Three bosons in a row of four wells, in one dimension

Three bosons (ħ = m = 1) move in the continuum on the whole line, in the potential v(x) = −6.5 exp(−(x + 3)²/0.5625) − 6 exp(−(x + 1)²/0.5625) − 7 exp(−(x − 1)²/0.5625) − 6 exp(−(x − 3)²/0.5625). They have the Gaussian repulsion w(r) = 4 exp(−4r²). E is the lowest level, and E′ the second level.

Bounds, including those on v, orbital energies and Onsager's cost, are rounded outwards (lower ones down, upper ones up). Gaps come from the printed numbers.

Cutting the line at ±7 with Neumann conditions can only lower E, and v ≥ −0.001 outside. With one, two or three particles out there, their repulsion dropped and the rest bounded as below, the energy is at least −9.487 − 0.001 = −9.488, −4.964 − 2 × 0.001 = −4.966 or −3 × 0.001 = −0.003. So a lower bound for |x| < 7 holds on the whole line, up to −9.488.

Inside the cuts, orbitals 1 to 4 have energies of at least −4.964, −4.522, −4.116, −4.050. Dropping w gives E ≥ −3 × 4.964 = −14.892.

Onsager: w is positive definite, so the three particles with countercharges 0.4, 0.4, 0.6 and 0.3 at −3, −1, 1 and 3 have energy ≥ 0, self-terms included. In place of their repulsion, v gains 0.4w(|x + 3|) + 0.4w(|x + 1|) + 0.6w(|x − 1|) + 0.3w(|x − 3|), at a cost of ½(3 + 0.4² + 0.4² + 0.6² + 0.3²)w(0) + 0.58w(2) + 0.36w(4) + 0.12w(6) ≤ 7.541. The new levels inside the cuts give E ≥ −3 × 3.582 − 7.541 = −18.287, worse than dropping w.

A preliminary trial state gives E ≤ −13.62. Bazley's inequality w ≥ P[P(w + c)⁻¹P]⁻¹P − c holds for any projection P and shift c > 0. If P keeps the orbital products with energy under the cutoff −13.62 + 3c, all others stay at or above −13.62, and a finite matrix gives the bound. Projected singly, the pairs in the orbitals (1,1,1), even or odd under exchange, would trade means for harmonic means:
pair | number | ⟨w⟩ | 1/⟨1/(w + 0.1)⟩ − 0.1
(1,1) even | 3 | 1.988 | 0.396
First order is about −14.892 + 3 × 1.988 ≈ −8.928. The cutoff −13.32 keeps eight states and gives −13.958. The best trial state's main configurations in the first eight orbitals have these uncertified weights.
orbitals | energy | in that matrix's lowest state | in the best trial state
(1,2,4) | −4.964 − 4.522 − 4.050 = −13.536 | 0.0987 | 0.5634
(1,1,2) | −2 × 4.964 − 4.522 = −14.450 | 0.8004 | 0.2376
(1,2,2) | −4.964 − 2 × 4.522 = −14.008 | 0.0453 | 0.1108
(1,3,4) | −4.964 − 4.116 − 4.050 = −13.130 | left out | 0.0267
(1,3,3) | −4.964 − 2 × 4.116 = −13.196 | left out | 0.0183
(1,4,4) | −4.964 − 2 × 4.050 = −13.064 | left out | 0.0079
(1,2,3) | −4.964 − 4.522 − 4.116 = −13.602 | 0.0044 | 0.0057
all others | – | 0.0512 | 0.0296

Rayleigh–Ritz with walls at ±7 gives upper bounds, and gaps are relative to w's effect, 1.26.
c | cutoff | Neumann states | lower | upper | gap | time
0.1 | −13.32 | 8 | −13.96 | −13.51 | 36% | 30 ms
0.7 | −11.52 | 21 | −13.703 | −13.603 | 7.9% | 30 ms
1.5 | −9.12 | 57 | −13.661 | −13.614 | 3.7% | 30 ms
3 | −4.62 | 235 | −13.6344 | −13.6265 | 0.63% | 50 ms
7 | 7.38 | 1535 | −13.62886 | −13.62852 | 0.027% | 1.1 s
So −13.62886 ≤ E ≤ −13.62852. Removing particles in turn leaves two particles in [−9.48620, −9.48618], costing 4.14232 to 4.14268, then one particle in [−4.96381, −4.96380], costing 4.52237 to 4.52240.

The same method encloses the other states.
state | bound without w (inside the cuts) | main orbitals and weight | lower | upper | minus E
second level | −14.450 | (1,2,3), 72% | −13.54056 | −13.54044 | [0.08796, 0.08842]
third level | −14.044 | (1,3,3), 41% | −13.15594 | −13.15557 | [0.47258, 0.47329]

Other repulsions give:
w | E | E′ − E
0.4 exp(−4r²) | [−14.3526, −14.3511] | [0.11100, 0.11337]
exp(−4r²) | [−14.026, −14.015] | [0.244, 0.272]
2 exp(−4r²) | [−13.777, −13.763] | [0.1699, 0.1880]
6 exp(−4r²) | [−13.5877, −13.5817] | [0.0643, 0.0750]